Extended Bose–Hubbard model on the face-centred cubic lattice at fixed chemical potential: moment bootstrap

Each site of the infinite face-centred cubic lattice holds any number of bosons, n = b†b. A site has 12 neighbours.
H = −Σ_⟨ij⟩ (b_i†b_j + h.c.) + 8 Σ_⟨ij⟩ n_i n_j + 50 Σ n_i(n_i − 1) − 100 Σ n_i.
Bound e, the lowest energy per site over all particle numbers.

Bounds and proved ranges are rounded outwards (lower ends down, upper ends up). Gaps come from the rounded bounds.

For a first lower bound, dropping (b_i − b_j)†(b_i − b_j) ≥ 0 and n_i n_j ≥ 0 from every bond leaves 50n(n − 1) − 112n on each site. For n = 0, 1, 2, … this convex function starts 0, −112, −124, −36, 152, so e ≥ −124.

Trial states give the upper bounds −52.55 from a mean-field product with ⟨n⟩ = 0.91 and |⟨b⟩| = 0.38; −52.64 from a product of clusters of 4 sites.

The bootstrap works with the moments of a large periodic lattice's ground state, which stays a ground state when averaged over the space group, complex conjugation and the global phase. Let 1 be a neighbour of site 0, and average over the choices. Then
e = −100⟨n⟩ + 50⟨b†²b²⟩ − 12⟨b₀†b₁⟩ + 48⟨n₀n₁⟩.
Minimizing this under constraints that the ground state obeys gives a lower bound. For any operators O, the matrix ⟨O†O′⟩ is positive (positivity), and ⟨[H, O]⟩ = 0 (stationarity). As no O can lower the energy, the matrix G(O, O′) = ½⟨O†[H, O′] + O′†[H, O]⟩ is positive too (stability). For example,
G(b, b) = 100⟨n⟩ − 100⟨b†²b²⟩ + 12⟨b₀†b₁⟩ − 96⟨n₀n₁⟩
G(b†, b†) = −100 + 196⟨n⟩ + 100⟨b†²b²⟩ − 12⟨b₀†b₁⟩ + 96⟨n₀n₁⟩
G(n, n) = 12⟨b₀†b₁⟩
G(b², b²) = 100⟨b†²b²⟩ − 200⟨b†³b³⟩ + 24⟨b₀†²b₀b₁⟩ − 192⟨b₀†²b₁†b₀²b₁⟩
G(b†b², b†b²) = −200⟨b†³b³⟩ − 100⟨b†⁴b⁴⟩ + 24⟨b₀†²b₀b₁⟩ − 96⟨b₀†²b₁†b₀²b₁⟩ + 12⟨b₀†³b₀²b₁⟩ − 96⟨b₀†³b₁†b₀³b₁⟩
G(b†², b†²) = −200 + 1184⟨n⟩ + 1100⟨b†²b²⟩ + 200⟨b†³b³⟩ − 48⟨b₀†b₁⟩ + 768⟨n₀n₁⟩ − 24⟨b₀†²b₀b₁⟩ + 192⟨b₀†²b₁†b₀²b₁⟩
G(b, b†b²) = −100⟨b†³b³⟩ + 12⟨b₀†²b₀b₁⟩ − 96⟨b₀†²b₁†b₀²b₁⟩

The first rung is positivity for the operators 1, b₀², b₀³, and b, b† and n on site 0 and its 12 neighbours. Later rungs add stationarity and stability, which grow with the moments in use, and these groups of operators with their adjoints (not counting any that the first rung has):
hops (24 operators): b_i†b_j, n_j on bonds at site 0
cubics (122 operators): b_i, n_i b_i, n_i b_j, b_i†b_j² on the hops' bonds
pairs (49 operators): b_i², b_i b_j there
quartics (73 operators): b_i†²b_i², b_i†²b_i b_j, n_i n_j there
integers: ⟨O†(n₀ − m)(n₀ − m − 1)O′⟩ is positive, for m = 0…3 and O of degree 2 or less
Each dual certificate is checked in interval arithmetic. Its residual is controlled by a priori bounds ⟨b†ᵏbᵏ⟩ ≤ 2.2, 2.4, 1.6, 0.38, … for k = 1, 2, …, which follow from G(bᵏ, bᵏ) ≥ 0.

Each row keeps the earlier constraints. Where there was a choice, the first column shows the gap that each candidate would leave, and the best was taken. Gaps to −52.64 are relative to the size of the best trial state's hopping energy, which is 1.91.
gap if added | added | moments | largest matrix | e ≥ | gap | seconds (other candidates excluded)
– | first rung | 11 | 14 | −64.01 | 595% | 0.03
– | stationarity and stability | 38 | 14 | −64.01 | 595% | 0.06
hops 237%, cubics 138%, pairs 595%, quartics 595%, integers 311% | cubics | 100 | 74 | −55.28 | 138% | 0.2
hops 102%, pairs 135%, quartics 92%, integers 138% | quartics | 241 | 87 | −54.39 | 92% | 0.7
hops 68%, pairs 88%, integers 77% | hops | 1442 | 111 | −53.93 | 68% | 40
pairs 64%, integers 52% | integers | 1442 | 111 | −53.63 | 52% | 37
– | pairs | 1444 | 111 | −53.62 | 51% | 42
The last rung has 31 stationarity equations. Its gap is 150% without stability, 94% without quartics, 76% without hops, 66% without cubics, 64% without integers, 52% without stationarity and 52% without pairs.

Some optimal moments of the first and last rungs follow. They are uncertified, and quantities at an optimum use their unrounded values. Extremizing a moment on the last rung, with the energy held below the best trial state's, proves a range for it. A dash marks a first-rung moment that isn't in e, or a range that wasn't calculated.
moment | first rung | last rung | proved range
⟨n⟩ | 1.00 | 0.87 | 0.76 to 0.99
⟨b†²b²⟩ | 0.000 | 0.022 | 0.003 to 0.054
⟨b₀†b₁⟩ | 1.00 | 0.25 | 0.07 to 0.33
⟨n₀n₁⟩ | 1.000 | 0.737 | –
⟨b†³b³⟩ | – | 0.0003 | –
At the last optimum, G(b, b†b²)² ≤ G(b, b) G(b†b², b†b²) reads 0.633² ≤ 17.1 × 0.234. The density is strictly between 0 and 1, which excludes a Mott insulator of integer filling. In all, −53.62 ≤ e ≤ −52.64.

With stationarity, stability, cubics, quartics and hops added, at other chemical potentials:
coefficient of Σ n | e ≥ | trial state's e | ⟨n⟩
−50 | −18.60 | −17.05 | 0.39 to 0.65
−75 | −34.12 | −32.37 | 0.56 to 0.83
−125 | −77.59 | −77.25 | 0.950 to 1.007
−150 | −102.48 | −102.25 | 0.986 to 1.020